Boundary terms in a cluster bound for the spinless t–V model on a two-dimensional net with four-rings, hexagons and four sites per cell at n = 1/2

Spinless fermions move on an infinite two-dimensional lattice with sites A, B, C and D in each cell. Each cell's bonds, with the far end's cell offset in brackets, are of four types:
  α: A–B
  β: A–D, B–C, C–B(0,1), D–A(0,1)
  γ: C–D
  δ: D–C(1,0)
Coordination numbers are 3 for A and B, and 4 for C and D.

  H = Σ_bonds [−t T_ij + V q_i q_j],

with T_ij = c†_i c_j + h.c. and q_i = n_i − ½. Here t = 1 and V = −0.5. There are n = 1/2 fermions per site, or 2 per cell, and e is the ground-state energy per site.

Take the cluster A00 B00 C00 D00 A01 B01 C01 D01 C10, with sites numbered 1 to 9 in that order. Sites are named by position, so B10 is site B of cell (1,0). Which equalities between the means of equivalent operators raise its lower bound on e most, once the weights of H's own terms are optimized?

Bounds are rounded outwards (lower ones down, upper ones up). Gaps and percentages come from the printed numbers.

Averaging a ground state over the lattice's symmetries keeps its energy and gives equivalent terms equal means. The equivalent sites are A ~ B and C ~ D. So if a cluster operator h has the same total coefficient, for each type of term, as one cell of H, then 4e = ⟨h⟩, which is at least the lowest level λ of h over all sectors of particle number. Particle–hole symmetry makes a chemical potential unnecessary. A cluster's means refer to the lowest state of h, or to a mixture if there are several. The cluster has the bonds α 12 56, β 14 23 36 45 58 67, γ 34 78, δ 49. Equal weights give
  h = −0.5(T_12 + T_34 + T_56 + T_78) − (2/3)(T_14 + T_23 + T_36 + T_45 + T_58 + T_67) − T_49 − 0.25(q_1 q_2 + q_3 q_4 + q_5 q_6 + q_7 q_8) − (1/3)(q_1 q_4 + q_2 q_3 + q_3 q_6 + q_4 q_5 + q_5 q_8 + q_6 q_7) − 0.5 q_4 q_9,
and e ≥ −0.8721. The largest sector has 126 states. Some of the means that should agree are (uncertified)
  T_12 0.692, T_56 0.211;
  q_1 q_2 −0.111, q_5 q_6 0.002;
  T_14 0.385, T_23 0.561, T_36 0.662, T_45 0.402, T_58 0.682, T_67 0.566;
  q_1 q_4 −0.026, q_2 q_3 −0.066, q_3 q_6 −0.101, q_4 q_5 −0.031, q_5 q_8 −0.105, q_6 q_7 −0.065;
  T_34 0.196, T_78 0.440;
  q_3 q_4 −0.003, q_7 q_8 −0.027.
The optimized weights round to
  h = −0.03 T_12 − 0.97 T_56 − 0.91 T_14 − 0.17 T_23 − 0.57 T_36 − 1.41 T_45 − 0.42 T_58 − 0.52 T_67 − 0.81 T_34 − 0.19 T_78 − T_49 − 0.07 q_1 q_2 − 0.43 q_5 q_6 − 0.54 q_1 q_4 − 0.12 q_2 q_3 − 0.26 q_3 q_6 − 0.67 q_4 q_5 − 0.21 q_5 q_8 − 0.2 q_6 q_7 − 0.51 q_3 q_4 + 0.01 q_7 q_8 − 0.5 q_4 q_9.
With 0, 1, 2, … fermions the lowest levels are about −0.88, −2.51, −3.09, −3.260, −3.257, −3.257, −3.260, −3.09, −2.51, −0.88. The proved minimum gives e ≥ −3.2598/4 ≥ −0.8150. A separate certificate, not shown, has less rounded coefficients, and its own minimum over all particle numbers gives −0.8144.

Upper bounds come from trial states. Uncorrelated sites, filled at random, have energy 0. A Hartree–Fock state with about equal densities on equivalent sites gives e ≤ −0.7428. Separate strips holding 13/14 of the bonds, in matrix-product states of bond dimension 50, give e ≤ −0.7071. A gap is the distance from a lower bound to −0.7428, relative to the energy 0.7428 gained over the uncorrelated sites.

If operators F and G are equivalent in the lattice, a multiple of F − G may be added to h, and the best one forces ⟨F⟩ = ⟨G⟩. For the five types of operator whose means disagree most, among simple ones on up to three orbitals, imposing just the most violated relation gives
  T_47 − T_38, with mean 0.427: e ≥ −0.7989;
  T_69 − T_29, with mean 0.327: e ≥ −0.8119;
  T_18 − T_27, with mean 0.300: e ≥ −0.8131;
  T_25 − T_16, with mean 0.188: e ≥ −0.8128;
  q_8 T_35 − q_7 T_46, with mean 0.118: e ≥ −0.8056.
Each step below makes such trials and keeps the best, reoptimizing all coefficients. An arrow is a translation, and ~ another symmetry.
step | F | G | their sites | ⟨F⟩, ⟨G⟩ before | both after | lower bound | its rise as a share of the starting gap
1 | T_47 | T_38 | D00 C01 ~ C00 D01 | −0.174, −0.601 | −0.275 | −0.7989 | 22%
2 | q_1 T_28 | q_2 T_17 | A00 B00 D01 ~ B00 A00 C01 | 0.082, −0.031 | −0.004 | −0.7986 | 0.4%
3 | T_69 | T_29 | B01 C10 ~ B00 C10 | −0.157, −0.411 | −0.174 | −0.7975 | 1.5%
4 | T_16 | T_25 | A00 B01 ~ B00 A01 | −0.298, −0.403 | −0.416 | −0.7964 | 1.5%
5 | q_3 T_28 | q_4 T_17 | C00 B00 D01 ~ D00 A00 C01 | 0.120, 0.075 | 0.078 | −0.7962 | 0.3%
6 | T_27 | T_18 | B00 C01 ~ A00 D01 | 0.366, 0.320 | 0.364 | −0.7960 | 0.3%
7 | q_1 q_3 | q_2 q_4 | A00 C00 ~ B00 D00 | 0.007, −0.011 | −0.010 | −0.7958 | 0.3%
8 | q_1 T_26 | q_6 T_15 | A00 B00 B01 ~ B01 A00 A01 | 0.125, 0.112 | 0.118 | −0.7957 | 0.1%
9 | q_4 T_35 | q_7 T_68 | D00 C00 A01 ~ C01 B01 D01 | −0.083, −0.092 | −0.085 | −0.7956 | 0.1%
10 | q_3 q_7 | q_4 q_8 | C00 C01 ~ D00 D01 | −0.006, −0.014 | −0.014 | −0.7956 | 0%
11 | q_4 T_13 | q_8 T_57 | D00 A00 C00 → D01 A01 C01 | −0.082, −0.091 | −0.083 | −0.7955 | 0.1%
12 | q_1 q_9 | q_5 q_9 | A00 C10 ~ A01 C10 | −0.003, −0.011 | −0.009 | −0.7954 | 0.1%
13 | q_3 T_48 | q_8 T_37 | C00 D00 D01 ~ D01 C00 C01 | 0.047, 0.037 | 0.046 | −0.7954 | 0%

Optimizing the weights of H's terms imposes 14 relations and gives −0.8144. Whole families add to that:
family | more relations | lower bound | share of that gap closed
+ q_k T_ij | 55 | −0.7960 | 26%
+ T_ij | 4 | −0.7962 | 25%
+ q_i q_j | 13 | −0.8061 | 12%
+ the families on up to two orbitals together | 17 | −0.7956 | 26%
+ the families on up to three orbitals together | 72 | −0.7952 | 27%
The single families' largest mismatches at the optimized weights are q_8 T_35 0.161 against q_7 T_46 0.043; T_47 −0.174 against T_38 −0.601; q_4 q_7 −0.006 against q_3 q_8 −0.088.
The last row took 7 s from a warm start, and the 13 chosen relations reach 99% of its gain over their starting point.

The gap 0.0524 of the best bound splits among the terms of H by the difference of their uncertified means:
term | coefficient per site | mean in the bound | in the best trial state | part of the gap
T_ij on α bonds | −0.25 | 0.4862 | 0.4477 | 0.0096
q_i q_j on α bonds | −0.125 | −0.0436 | −0.0501 | 0.0008
T_ij on β bonds | −1 | 0.4991 | 0.4885 | 0.0106
q_i q_j on β bonds | −0.5 | −0.0513 | −0.0597 | 0.0042
T_ij on γ bonds | −0.25 | 0.3068 | 0.2466 | 0.0151
q_i q_j on γ bonds | −0.125 | −0.0114 | −0.0152 | 0.0005
T_ij on δ bonds | −0.25 | 0.5558 | 0.5071 | 0.0122
q_i q_j on δ bonds | −0.125 | −0.0695 | −0.0643 | −0.0007
These approximate parts add up to 0.0523.

Result: −0.7952 ≤ e ≤ −0.7428, a gap of 7.1%. The lower bound comes from adding the families on up to three orbitals together, by a separate certificate that is not shown.